Casimir bounds for Mn₁₀ as a 10-site fragment of the face-centred cubic lattice

Sites 1, 2, 4, 5, 6, 7, 9, 10 are Mn³⁺ (s = 2); sites 3, 8 are Mn⁴⁺ (s = 3/2). H = Σ J Sᵢ·Sⱼ over 14 bonds (model values, cm⁻¹):
J = 40 on 3–6, 5–8
J = 20 on 1–3, 2–4, 2–5, 6–9, 7–9, 8–10
J = −8 on 1–5, 6–10
J = −4 on 1–4, 4–5, 6–7, 7–10
Bound E₀, the lowest of its 6,250,000 energies, by splitting H into solvable pieces.

Bounds, including those in the coupled state's steps, are rounded outwards (lower ones down, upper ones up). Gaps, the slack and its shares come from the printed numbers.

If H is a sum of pieces, E₀ is at least the sum of their lowest eigenvalues. S(A) sums the spins on the sites A, so S(A)² = Σ s(s+1) + 2Σ Sᵢ·Sⱼ. Two such spins of sizes a and b, coupled to c (written a ⊗ b → c), have S(A)·S(B) = [c(c+1) − a(a+1) − b(b+1)]/2. Images are under (1 10)(2 9)(3 8)(4 7)(5 6).

Minimizing each bond, E₀ ≥ −2×20×(3/2)×(2 + 1) − 4×4×2×2 − 2×8×2×2 − 4×20×2×(2 + 1) − 2×40×(3/2)×(2 + 1) = −1148. That would need S₂·S(4,5) = −2×6 = −12, below its minimum −10.

A star is a site with some of its neighbours. A linear program shares the couplings among stars:
  20 S₂·S(4,5) ≥ −20×2×(4 + 1) = −200; likewise S₉·S(6,7)
  20 S₃·S(1,6) ≥ −20×(3/2)×(4 + 1) = −150; likewise S₈·S(5,10)
  −4 S₁·S₄ ≥ −4×2×2 = −16; likewise S₇·S₁₀
  −8 S₁·S₅ ≥ −8×2×2 = −32; likewise S₆·S₁₀
  20 S₃·S₆ ≥ −20×(3/2)×(2 + 1) = −90; likewise S₅·S₈
  −4 S₄·S₅ ≥ −4×2×2 = −16; likewise S₆·S₇
Pairs in several pieces get their full J: 2×20 = 40 on 3–6 (and pairs equivalent by symmetry). So E₀ ≥ −2×200 − 2×150 − 2×16 − 2×32 − 2×90 − 2×16 = −1008. Triangles such as S(1,4,5)² gain nothing. Bicliques such as S(1,2)·S(4,5) gain nothing.

Any state's mean energy bounds E₀ from above. A collinear state with 2, 3, 8, 9 down satisfies every bond and gives −2×120 − 4×80 − 2×60 − 2×32 − 4×16 = −808. In a coupled state Sᵢ acts as gᵢS(A) (projection theorem), with g = 1 at first. Joining A to B adds the energy K times the product S(A)·S(B), where K = Σ J gᵢgⱼ over the bonds between them:
  Align S(1,6) to 4: g = 1/2.
  Align S(5,10) to 4: g = 1/2.
  S(1,6) with S₃, 4 ⊗ 3/2 → 5/2: product (8.75 − 20 − 3.75)/2 = −7.5, K = 20×(1/2) + 40×(1/2) = 30, energy −225; g scales by (20 − 7.5)/8.75 = 10/7 and −3/7.
  S(1,3,6) with S₇, 5/2 ⊗ 2 → 9/2: product (24.75 − 8.75 − 6)/2 = 5, K = −4×(5/7) = −20/7, energy −100/7; g scales by (8.75 + 5)/24.75 = 5/9 and 4/9.
  S(5,10) with S₈, 4 ⊗ 3/2 → 5/2: product (8.75 − 20 − 3.75)/2 = −7.5, K = 40×(1/2) + 20×(1/2) = 30, energy −225; g scales by (20 − 7.5)/8.75 = 10/7 and −3/7.
  S(1,3,6,7) with S₉, 9/2 ⊗ 2 → 5/2: product (8.75 − 24.75 − 6)/2 = −11, K = 20×(25/63) + 20×(4/9) = 1060/63, energy −11660/63; g scales by (24.75 − 11)/8.75 = 11/7 and −4/7.
  S₄ with S(5,8,10), 2 ⊗ 5/2 → 9/2: product (24.75 − 6 − 8.75)/2 = 5, K = −4×(5/7) = −20/7, energy −100/7; g scales by (6 + 5)/24.75 = 4/9 and 5/9.
  S₂ with S(4,5,8,10), 2 ⊗ 9/2 → 5/2: product (8.75 − 6 − 24.75)/2 = −11, K = 20×(4/9) + 20×(25/63) = 1060/63, energy −11660/63; g scales by (6 − 11)/8.75 = −4/7 and 11/7.
  S(1,3,6,7,9) with S(2,4,5,8,10), 5/2 ⊗ 5/2 → 5: product (30 − 8.75 − 8.75)/2 = 6.25, K = −2×4×(275/441)×(44/63) − 2×8×(275/441)×(275/441) < −9.7058, energy < −60.661.
So E₀ ≤ −2×225 − 2×100/7 − 2×11660/63 − 60.661 < −909.39, with S = 5.

method | certified E₀ | relative gap to −943.41
14 bonds | ≥ −1148.00 | 22%
+ 42 stars | ≥ −1008.00 | 6.8%
+ 4 triangles | ≥ −1008.00 | 6.8%
+ 2 bicliques | ≥ −1008.00 | 6.8%
+ mixtures of S(A)², S(B)², S(A)·S(B) (1 s) | ≥ −1008.00 | 6.8%
SDP, ⟨O†O⟩ ≥ 0 for O linear in the spins (25 moments, <0.1 s) | ≥ −1241.21 | 32%
SDP, O quadratic (560 moments, 0.3 s) | ≥ −946.15 | 0.29%
collinear | ≤ −808.00 | 14%
coupled | ≤ −909.39 | 3.6%
matrix-product state (80 multiplets kept, S = 5, 1 s) | ≤ −943.41 | 0

Uncertified ⟨Sᵢ·Sⱼ⟩, averaged over images, in the matrix-product state (coupled state in brackets): −3.43 (−3.75) on 1–3, 3.57 (2.72) on 1–4, 3.47 (2.43) on 1–5, −5.13 (−4.89) on 2–4, −4.51 (−4.37) on 2–5, −3.83 (−3.75) on 3–6, 3.76 (3.57) on 4–5. The last split's slack, −943.41 + 1008 = 64.59, divides among its pieces by how far their means in that state (from unrounded correlations) exceed their minima:
piece | mean | minimum | share with images
20 S₃·S₆ | −76.6 | −90 | 41%
20 S₂·S(4,5) | −192.8 | −200 | 22%
20 S₃·S(1,6) | −145.2 | −150 | 15%
−8 S₁·S₅ | −27.7 | −32 | 13%
−4 S₁·S₄ | −14.3 | −16 | 5%
−4 S₄·S₅ | −15.06 | −16 | 3%
Rounding makes the shares total 99%.